Ising model on the bcc lattice, with J₁, J₃, W and h

The infinite bcc lattice consists of the integer points (x, y, z) with all three coordinates even or all odd, with metric R² = x² + y² + z². Each site has a spin σ = ±1, and H = Σ J σᵢσⱼ + Σ W σᵢσⱼσₖ − Σ h σᵢ, counting each pair once, with couplings labelled by symmetry class. W acts on every image of the straight row (0,0,0), (1,1,1), (2,2,2) (4 per site).

class | R² | example | pairs per site
1 | 3 | (0,0,0) to (1,1,1) | 4
3 | 8 | (0,0,0) to (2,2,0) | 6

Bound the ground-state energy per site, E₀, for (J₁, J₃, W, h) = (5, 1, 1, 57), (3, 1, 1, 5), (6, 1, −1, 37), (8, 1, −1, 56) and (8, 1, −3, 62).

With spatial averages M = ⟨σ⟩, C = ⟨σᵢσⱼ⟩ and T = ⟨σᵢσⱼσₖ⟩, the energy per site is E = 4J₁C₁ + 6J₃C₃ + 4WT − hM. An inequality that holds in every state of a small cluster can be averaged over all the cluster's symmetry images. That makes it a linear constraint on these moments in any configuration, periodic or not. Below, a, b, c, … are the values on a cluster's sites, in order, and brackets give the classes of their pairs. Each step adds a constraint that the last optimum violates, and minimizes E again. The steps were picked from a wider search, with the final certificate known.

For (5, 1, 1, 57), E = −57M + 20C₁ + 6C₃ + 4T. Term by term, E ≥ −87 at the moments (M, C₁, C₃, T) = (1, −1, −1, −1).
On the pair a (0,0,0), b (1,1,1) [in class 1], L₁ = ⟨(1−a)(1−b)⟩ = 1 − 2M + C₁ ≥ 0. It was −2 at the last optimum; now linear programming gives E ≥ −47 at (1, 1, −1, −1).
On (0,0,0), (2,2,0) [in class 3], L₂ = ⟨(1−a)(1−b)⟩ = 1 − 2M + C₃ ≥ 0. It was −2; now E ≥ −35 at (1, 1, 1, −1).
On the straight row a (0,0,0), b (1,1,1), c (2,2,2), add these lines, whose means follow the arrows:
  −(a + c) → −2M
  −(ab + bc) → −2C₁
  2abc → 2T
Over 2³ states the least sum is −2, so L₃ = 1 − M − C₁ + T ≥ 0. It was −2; now E ≥ −95/3 at (1/3, −1/3, −1/3, −1).
On the tetrahedron a (2,0,0), b (0,2,0), c (1,1,1), d (0,0,2) [ac, bc, cd in class 1; ab, ad, bd in 3], ⟨(a+b+c+d−1)²⟩ = 5 − 8M + 6C₁ + 6C₃ ≥ 1, as the sum is odd, so L₄ = 2 − 4M + 3C₁ + 3C₃ ≥ 0. It was −4/3; now E ≥ −61/2 at (1/2, 0, 0, −1/2).
On the centred tetrahedron a (0,0,0), b (2,2,0), c (1,1,1), d (2,0,2), e (0,2,2) [ac, bc, cd, ce in 1; ab, ad, ae, bd, be, de in 3], ⟨(a+b+c+d+e−2)²⟩ = 9 − 20M + 8C₁ + 12C₃ ≥ 1, so L₅ = 2 − 5M + 2C₁ + 3C₃ ≥ 0. It was −1/2; now E ≥ −149/5 at (3/5, 1/5, 1/5, −1/5).
The certificate is E + 149/5 = (106/5)L₁ + (9/5)L₂ + 4L₃ + (7/5)L₅, in which no term is negative. From above, a search of periodic cells suggests σ = −1 only where 2x + z ≡ 0 mod 5 (5-site cell). Per cell 8 of 20 and 12 of 30 pairs are antiparallel, which matches the optimum, so E₀ = −149/5.
Relative to the ordering energy (a uniformly random configuration’s energy minus this one’s), 149/5, the gap went 192%, 58%, 17%, 6.3%, 2.3%, 0, and dropping one constraint reopens it to 78% (L₁), 4.0% (L₂), 17% (L₃) or 2.3% (L₅). For general couplings the multipliers are (4J₁ − 24J₃ − 4W + 2h)/5 on L₁, (3h − 24J₁ − 6J₃ − 36W)/5 on L₂, 4W on L₃ and (8J₁ + 12J₃ + 12W − h)/5 on L₅. Varying h alone, the proof holds for 54 ≤ h ≤ 64. Below 54 the structure is beaten by σ = −1 only where z ≡ 0 mod 3 (3-site cell, C11b order), with moments (1/3, −1/3, 1/9, −1). Above 64 it is beaten by σ = +1 everywhere, with moments (1, 1, 1, 1).

For (3, 1, 1, 5), E = −5M + 12C₁ + 6C₃ + 4T. With L₁ to L₅, E ≥ −17 at (−1, −1, −1, −1).
On (0,0,0), (2,2,0), (1,1,1) [ac, bc in 1; ab in 3], (a+b+c)² ≥ 1 gives L₆ = 1 + 2C₁ + C₃ ≥ 0. It was −2; now E ≥ −11 at (1/5, −3/5, 1/5, −1).
On the sites of L₃, add:
  a + c → 2M
  ab + bc → 2C₁
  2abc → 2T
Over 2³ states the least sum is −2, so L₇ = 1 + M + C₁ + T ≥ 0. It was −2/5; now E ≥ −47/5 at (1/5, −3/5, 1/5, −3/5).
On the sites of L₅, ⟨(a+b+2c+d+e−1)²⟩ = 9 − 12M + 16C₁ + 12C₃ ≥ 1, so L₈ = 2 − 3M + 4C₁ + 3C₃ ≥ 0. It was −2/5; now E ≥ −9 at (1/3, −1/3, 1/9, −1).
The certificate is E + 9 = L₁ + L₄ + 4L₇ + L₈. Take σ = −1 only where z ≡ 0 mod 3 (3-site cell, C11b order). Per cell 8 of 12 and 8 of 18 pairs are antiparallel, which matches the optimum, so E₀ = −9.
Relative to the ordering energy, 9, the gap went 89%, 22%, 4.4%, 0, and dropping one constraint reopens it to 13% (L₁), 19% (L₇) or 4.4% (L₈). Dropping just L₄ costs nothing. As C₃ = 1/9 − (7/9)L₁ + (5/9)L₄ − (2/9)L₈, any configuration within ε of E₀ has 1/9 − (7/9)ε ≤ C₃ ≤ 1/9 + (5/9)ε.

For (6, 1, −1, 37), E = −37M + 24C₁ + 6C₃ − 4T. With L₁ to L₈, E ≥ −167/7 at (1/7, −5/7, 3/7, 1).
On the sites of L₃, add:
  −(a + c) → −2M
  ab + bc → 2C₁
  −2abc → −2T
Over 2³ states the least sum is −2, so L₉ = 1 − M + C₁ − T ≥ 0. It was −6/7; now E ≥ −21 at (1/3, −1/3, 1/9, 1/3).
On a (0,0,0), b (2,0,0), c (−1,1,1), d (1,1,1), e (0,2,2), add:
  −(a + b + c) − 2(d + e) → −7M
  2de + ac + ad + bd + ce → 6C₁
  2ae → 2C₃
  cd − ab → 0, in a further class 2, with R² = 4
  −bde → −T
Over 2⁵ states the least sum is −4, so L₁₀ = 4 − 7M + 6C₁ + 2C₃ − T ≥ 0. It was −4/9; now E ≥ −141/7 at (3/7, −1/7, 1/7, 3/7).
On a (1,1,−1), b (0,0,0), c (2,0,0), d (0,2,0), e (1,−1,1), f (−1,1,1), g (1,1,1), k (0,0,2), l (2,2,2), add:
  −3(a + c + d + e + f + k) − 8(b + g + l) → −42M
  7(bg + gl) + 2(ab + be + bf) + ac + ad + ce + cg + df + dg + ek + fk + gk → 29C₁
  2(cl + dl + kl) + ae + af + cd + ck + dk + ef → 12C₃
  ag + eg + fg − (bc + bd + bk) → 0, in class 2
  ak + cf + de − (al + el + fl) → 0, in a further class 4, with R² = 11
  −8bgl → −8T
Over 2⁹ states the least sum is −21, so L₁₁ = 21 − 42M + 29C₁ + 12C₃ − 8T ≥ 0. It was −20/7; now E ≥ −77/4 at (1/4, −1/2, 1/2, 1/4).
The certificate is E + 77/4 = (125/16)L₁ + (3/8)L₉ + (9/8)L₁₀ + (5/16)L₁₁. Take σ = −1 only at (0,0,0), (2,0,0), (0,2,0), with periods (2,2,2), (2,−2,2), (−2,2,2) (8-site cell). Per cell 24 of 32 and 12 of 48 pairs are antiparallel, which matches the optimum, so E₀ = −77/4.
Relative to the ordering energy, 77/4, the gap went 24%, 9.1%, 4.6%, 0, and dropping one constraint reopens it to 27% (L₁), 1.3% (L₉), 2.3% (L₁₀) or 4.6% (L₁₁). The simpler choice of σ = −1 only at (0,0,0), with periods (0,2,0), (2,0,2), (2,0,−2) (4-site cell) has moments (1/2, 0, 1/3, 1/2), so the certificate's nonzero term is L₁₀ = 2/3, and it lies (9/8)·(2/3) = 3/4 above the lower bound.

For (8, 1, −1, 56), E = −56M + 32C₁ + 6C₃ − 4T. With L₁ to L₁₁, E ≥ −28 at (5/8, 1/4, 1/4, 5/8).
The certificate is E + 28 = (35/2)L₁ + (1/2)L₁₁. Take σ = −1 only at (0,0,0), with periods (0,2,0), (2,0,2), (2,0,−2) (4-site cell). Per cell 8 of 16 and 8 of 24 pairs are antiparallel, and the moments are (1/2, 0, 1/3, 1/2), so E₀ = −28.
Relative to the ordering energy, 28, dropping one constraint reopens the gap to 43% (L₁) or 5.1% (L₁₁). The simpler choice of σ = −1 only where x ≡ 0 mod 2 (2-site cell, B2 order) has moments (0, −1, 1, 0), so the certificate's nonzero term is L₁₁ = 4, and it lies (1/2)·4 = 2 above the lower bound.

For (8, 1, −3, 62), E = −62M + 32C₁ + 6C₃ − 12T. With L₁ to L₁₁, E ≥ −147/4 at (5/8, 1/4, 1/4, 5/8).
On the sites of L₁₁, add:
  −5(a + c + d + e + f + k) − 6(b + l) − 7g → −49M
  4(bg + gl) + 2(ab + be + bf) + ac + ad + ce + cg + df + dg + ek + fk + gk → 23C₁
  2(cl + dl + kl) + ae + af + cd + ck + dk + ef → 12C₃
  ag + eg + fg − (bc + bd + bk) → 0, in class 2
  ak + cf + de − (al + el + fl) → 0, in class 4
  −5bgl → −5T
Over 2⁹ states the least sum is −23, so L₁₂ = 23 − 49M + 23C₁ + 12C₃ − 5T ≥ 0. It was −2; now E ≥ −73/2 at (3/4, 1/2, 1/2, 3/4).
The certificate is E + 73/2 = (71/4)L₁ + (9/2)L₂ + (91/8)L₉ + (1/8)L₁₂. Take σ = −1 only at (0,0,0), with periods (2,2,2), (2,−2,2), (−2,2,2) (8-site cell). Per cell 8 of 32 and 12 of 48 pairs are antiparallel, which matches the optimum, so E₀ = −73/2.
Relative to the ordering energy, 73/2, the gap went 0.68%, 0, and dropping one constraint reopens it to 11% (L₁), 4.1% (L₂), 8.1% (L₉) or 0.68% (L₁₂). As C₁ = 1/2 − (5/4)L₁ − (3/2)L₂ − (5/8)L₉ + (1/8)L₁₂, any configuration within ε of E₀ has 1/2 − (1/3)ε ≤ C₁ ≤ 1/2 + ε.

The searches whose results were kept took 2 s.